The magnetization curve of a spin-(1, ½, ½, ½) Heisenberg strip with four sites, one triangle, one square and one pendant spin per cell

Each cell n ∈ ℤ has spins aₙ, bₙ, cₙ and dₙ of lengths 1, ½, ½ and ½ (ħ = 1), and

H = H₀ − h Sᶻ_total, with H₀ = Σₙ [aₙ·bₙ + aₙ·dₙ + dₙ·aₙ₊₁ + aₙ·aₙ₊₁ − 1.5 bₙ·cₙ + bₙ·bₙ₊₁].

Bound M, the ground state's Sᶻ per cell, for h ≥ 0.

Bounds on energies, M and h are rounded outwards (lower ones down, upper ones up). Widths come from the printed bounds.

Let e(h) be the ground-state energy per cell. At h = 4, the translates of

K = 0.5 a₁·b₁ + 0.5 a₂·b₂ + a₁·d₁ + d₁·a₂ + a₁·a₂ − 1.5 b₁·c₁ + b₁·b₂ − 2 aᶻ₁ − 2 aᶻ₂ − 1.75 bᶻ₁ − 2.25 bᶻ₂ − 4 cᶻ₁ − 4 dᶻ₁

add up to H. The lowest sectors of K begin at −7.163 for total Sᶻ = 1 (30 states), −8.304 for 2 (17), −8.451 for 3 (6) and −7.625 for 4 (1). So e(4) ≥ −8.451.

Below, L ≤ e comes in the same way from clusters of up to ten spins, with optimized weights. These are separate certificates, which are not printed, and L(4) = −8.29 improves on the bound from K. A matrix-product state with ⟨H₀⟩ ≤ ε and magnetization m (both rounded safely) gives e ≤ U = ε − hm, rounded up. Reversing all spins shows that M ≥ 0 for h > 0. A ground state at h is a trial state at h′, so (h′ − h)M ≤ U(h) − L(h′), and the best h′ on each side gives the last column. A cluster certificate proves M = 2.5 for h > 5.651.

h | ε | m | U | L | proved M
0 | −2.8458 | 0.0008 | −2.8458 | −3.025 | within ±0.95
0.5 | −2.7153 | 0.8689 | −3.1497 | −3.317 | 0.24 to 1.20
1 | −2.5836 | 1.0535 | −3.6371 | −3.791 | 0.64 to 1.35
1.5 | −2.3816 | 1.2145 | −4.2033 | −4.349 | 0.88 to 1.52
2 | −2.0952 | 1.3783 | −4.8518 | −4.986 | 1.06 to 1.65
2.5 | −1.7791 | 1.5199 | −5.5788 | −5.714 | 1.22 to 1.80
3 | −1.3928 | 1.6606 | −6.3746 | −6.499 | 1.38 to 1.92
3.5 | −0.949 | 1.7971 | −7.2388 | −7.374 | 1.52 to 2.03
4 | −0.4246 | 1.9369 | −8.1722 | −8.29 | 1.67 to 2.17
4.5 | 0.1709 | 2.0771 | −9.176 | −9.259 | 1.80 to 2.25
5 | 0.7973 | 2.209 | −10.2477 | −10.343 | 1.97 to 2.36
5.5 | 1.6268 | 2.3664 | −11.3884 | −11.426 | 2.12 to 2.48
6 | 2.375 | 2.5 | −12.625 | −12.625 | 2.5

The trial magnetization rises at every step of this grid until it saturates.

At h = 3, the rows 2 and 4 give (−4.986 + 6.3746)/1 ≤ M ≤ (−6.3746 + 8.29)/1. That interval depends on the cluster (a run of sites in the order a₁, b₁, c₁, d₁, a₂, …) as follows.

best of up to three clusters of each length, by the sum of both L | L(2) | L(4) | M(3) | width, as a part of saturation | time
a₁…b₂ | −5.307 | −8.451 | 1.06 to 2.08 | 41% | 0.08 s
a₁…c₂ | −5.305 | −8.451 | 1.06 to 2.08 | 41% | 0.09 s
a₁…d₂ | −5.305 | −8.451 | 1.06 to 2.08 | 41% | 0.1 s
b₁…b₃ | −5.282 | −8.438 | 1.09 to 2.07 | 39% | 0.4 s
first table (up to 10 spins) | −4.986 | −8.29 | 1.38 to 1.92 | 22% | 1 s

The rounded table can't prove an exactly flat plateau, but it limits how wide one can be. A state of magnetization M has ⟨H₀⟩ ≥ L + hM for every row of the first table. To be a ground state it must lie at or below every trial energy, which is possible only between the fields listed here for chosen values of M.

M | ⟨H₀⟩ ≥ | lowest h | highest h
1/2 | −3.025 | 0 | (−2.5836 + 3.025)/(1.0535 − 0.5) ≤ 0.80
3/2 | −1.964 | (−1.964 + 2.3816)/(1.5 − 1.2145) ≥ 1.46 | (−0.949 + 1.964)/(1.7971 − 1.5) ≤ 3.42